Three polarized electrons on a sphere around a monopole

Three polarized electrons move on a continuous sphere of radius R = 2 bohr, pierced evenly by nine flux quanta (all Landau levels, no Zeeman term). In units of R and ħ²/mR², and with kinetic momenta π, H = Σ½πᵢ² + ΣV over three pairs, with V = 2/r along the chord r. E is the lowest level with L = 7/2.

Bounds are rounded outwards (lower ones down, upper ones up). Gaps come from the printed numbers.

Shells l = 9/2, 11/2, 13/2, 15/2, … have energies 2.25, 7.75, 14.25, 21.75, … This symmetry first occurs in the configuration (9/2)³, and has 1, 4, 4, 3, 1, 8, 3, … multiplets at kinetic energies 6.75, 12.25, 17.75, 18.75, 23.25, 24.25, 26.25, … So r ≤ 2 gives E ≥ 6.75 + 3 × 1 = 9.75.

In Legendre polynomials 1/r = ΣPₖ and r = 4/3 − (4/5)P₁ − (4/21)P₂ − (4/45)P₃ − (4/77)P₄ − … By exchange symmetry and angular momentum J, that state and the first of some other symmetries have these numbers of pairs.
pair | J | ⟨1/r⟩ = ⟨P₀⟩ + ⟨P₁⟩ + … | ⟨r⟩ | L = 7/2 | L = 5/2 | L = 3/2 | L = 11/2
(9/2)², antisymmetric | 2 | 1 − 87/121 + 43/121 − 161/1573 + 3/1573 + … = 1932/3553 | 1.84954 | 52/33 | 5/6 | 0 | 17/33
(9/2)², antisymmetric | 4 | 1 − 59/121 + 1/121 + 2429/20449 − 1051/20449 + … ≈ 0.592322 | 1.71384 | 60/143 | 13/22 | 24/11 | 170/143
(9/2)², antisymmetric | 6 | 1 − 15/121 − 32/121 + 1120/20449 + 984/20449 + … ≈ 0.704361 | 1.47580 | 1/165 | 52/33 | 9/11 | 56/165
(9/2)², antisymmetric | 8 | 1 + 45/121 − 12/121 − 2940/20449 − 1116/20449 + … ≈ 1.06345 | 1.07068 | 714/715 | 0 | 0 | 684/715
For L = 7/2, first order is 6.75 + 2 × (0.85684 + 0.24853 + 0.00427 + 1.06196), so E ≤ 11.094. Bazley's V ≥ Π(ΠV⁻¹Π)⁻¹Π, with Π projecting on this configuration, puts 1/⟨r⟩ for ⟨1/r⟩, giving 6.75 + 2 × (0.85197 + 0.24482 + 0.00411 + 0.93268) ≈ 10.817. The untouched levels start at 12.25, so E ≥ 10.817.

Projecting V + c on all products under a kinetic cut leaves the others above cut − 3c. For example 1/(V + 14.4) ≈ 0.0616 − 0.00593P₁ − 0.00480P₂ − 0.00401P₃ − … Against Rayleigh–Ritz there, relative to the Coulomb shift 4.26:
cut | multiplets | c | lower | upper | gap | time
18.75 | 9 | 2.5 | 10.987 | 11.017 | 0.70% | 60 ms
29.75 | 24 | 6.2 | 11.0006 | 11.0104 | 0.23% | 0.15 s
38.25 | 49 | 9 | 11.0034 | 11.0091 | 0.13% | 0.40 s
54.25 | 109 | 14.4 | 11.0056 | 11.0081 | 0.059% | 1.6 s
At the last cut c = 0 would give 11.0004. Altogether 11.0056 ≤ E ≤ 11.0081. In the trial state's main configurations, the projected (and trial) state has weight 0.988 (0.988) in (9/2)³ and 0.010 (0.011) in (9/2)²(11/2), and its pairs average P₁ ≈ −0.336 (−0.337), P₂ ≈ 0.114 (0.114) and P₃ ≈ −0.068 (−0.068).

The same method encloses those other symmetries' lowest levels.
symmetry | first in | first order | lowest level | against E
L = 5/2 | (9/2)³ | 6.75 + 2 × (0.45314 + 0.35001 + 1.10990) ≈ 10.576 | [10.56515, 10.56528] | 0.44032 to 0.44295 below
L = 3/2 | (9/2)³ | 6.75 + 2 × (1.29234 + 0.57630) ≈ 10.487 | [10.48045, 10.48053] | 0.52507 to 0.52765 below
L = 11/2 | (9/2)³ | 6.75 + 2 × (0.28012 + 0.70416 + 0.23906 + 1.01734) ≈ 11.231 | [11.1391, 11.1426] | 0.1310 to 0.1370 above